How strongly can an electron–hole liquid bind?

Electrons of charge −1 and principal masses 1, 1 and 2 neutralize holes of charge 1 and mass 2, in three dimensions, with Coulomb forces, in Hartree units. Both are fermions, whose numbers of flavours (spins and valleys, electrons first) are (4, 1), (4, 8), (6, 2), (6, 4) or (12, 1). We bound e, the least energy per hole over all numbers of particles.

The ratios of lower to upper bounds come from the printed numbers, and are rounded up.

Freeze one species, and let the other, with ν flavours and density ρ, move among them. By the Lieb–Thirring inequality its kinetic energy is at least K∫ρ^(5/3), with K = 0.3(6π²/(1.456ν))^(2/3)/m, where the geometric mean mass m is 1.26 for electrons and 2 for holes. Each step is rounded to the safe side.

Baxter's inequality bounds the whole Coulomb energy by −pΣ1/Dᵢ, Dᵢ being a moving particle's distance to the nearest frozen one, and p = 3. Add and subtract μ for each moving particle. Minimizing over ρ, the well (p/r − μ)₊ around each frozen particle costs at most w/√μ, with w = (π²/2)(0.6/K)^(3/2)p³. So e ≥ −μ − w/√μ.

Flavours | (4, 1) | (4, 8) | (6, 2) | (6, 4) | (12, 1)
electrons move: K | 1.117 | 1.117 | 0.8527 | 0.8527 | 0.5372
w | 52.46 | 52.46 | 78.65 | 78.65 | 157.3
best μ | 8.83 | 8.83 | 11.6 | 11.6 | 18.4
e ≥ | −26.5 | −26.5 | −34.7 | −34.7 | −55.1
holes move: K | 1.773 | 0.4434 | 1.117 | 0.7040 | 1.773
w | 26.23 | 209.8 | 52.46 | 104.9 | 26.23
best μ | 5.56 | 22.2 | 8.83 | 14.0 | 5.56
e ≥ | −16.7 | −66.8 | −26.5 | −42.1 | −16.7

Thomas–Fermi theory keeps the screening. By Teller's theorem its molecules lie above their separate atoms. For an atom of charge z, any screened potential zχ(br)/r with χ(0) = 1 gives E ≥ −1.6π(0.6/K)^(3/2)z^(5/2)I/√b − z²bJ/2, with I = ∫χ^(5/2)dy/√y and J = ∫χ′²dy. The best b turns that into −cz^(7/3)/K.

χ(y) | I, a Beta function | J | c ≤
(1 − y)⁴, cut at 1 | B(1/2, 11) = 0.5405 | 16/7 | 2.309
(1 − y)⁵, cut at 1 | B(1/2, 27/2) = 0.4869 | 25/9 | 2.298
(1 + y)^(−7/2) | B(1/2, 33/4) = 0.6265 | 49/32 | 2.229
(1 + y)^(−5) | B(1/2, 12) = 0.5170 | 25/11 | 2.237

By the Lieb–Oxford inequality, exchange and correlation gain at most 1.64∫ρ^(4/3). A share x of the kinetic energy caps that at 1.64²/(4xK) for each moving particle. So e ≥ −a/(1 − x) − s/x, which at best is −(√a + √s)², with the atoms' a = 2.229/K and s = 0.6724/K. Finally, split H = (T₁ + θV) + (T₂ + (1 − θ)V) to use both kinetic energies. Bounds −A and −B go with the coupling's square, so e ≥ −θ²A − (1 − θ)²B, or −AB/(A + B) at best.

Flavours | (4, 1) | (4, 8) | (6, 2) | (6, 4) | (12, 1)
electrons move: a | 1.996 | 1.996 | 2.615 | 2.615 | 4.150
s | 0.6020 | 0.6020 | 0.7886 | 0.7886 | 1.252
e ≥ | −4.80 | −4.80 | −6.28 | −6.28 | −9.97
holes move: a | 1.258 | 5.028 | 1.996 | 3.167 | 1.258
s | 0.3793 | 1.517 | 0.6020 | 0.9552 | 0.3793
e ≥ | −3.02 | −12.1 | −4.80 | −7.61 | −3.02
electrons' θ, by Teller | 0.39 | 0.72 | 0.43 | 0.55 | 0.23
e ≥, both, by Baxter | −10.3 | −19.0 | −15.1 | −19.1 | −12.9
e ≥, both, by Teller | −1.86 | −3.44 | −2.73 | −3.45 | −2.32

From above, distant excitons with a spherical 1s orbital and the direction-averaged reduced mass 0.75 give e ≤ −0.3750. Fermi seas at hole density n give tn^(2/3) − un^(1/3), or −u²/(4t) at best.

Flavours | (4, 1) | (4, 8) | (6, 2) | (6, 4) | (12, 1)
t, kinetic | 3.715 | 2.006 | 2.532 | 2.000 | 2.970
u, exchange | 1.510 | 1.045 | 1.245 | 1.092 | 1.332
e ≤, seas | −0.153 | −0.136 | −0.153 | −0.149 | −0.149
best lower/best upper | 4.96 | 9.18 | 7.28 | 9.20 | 6.19

So the matter is stable, and its binding is known to within a factor that runs from 4.96 to 9.20.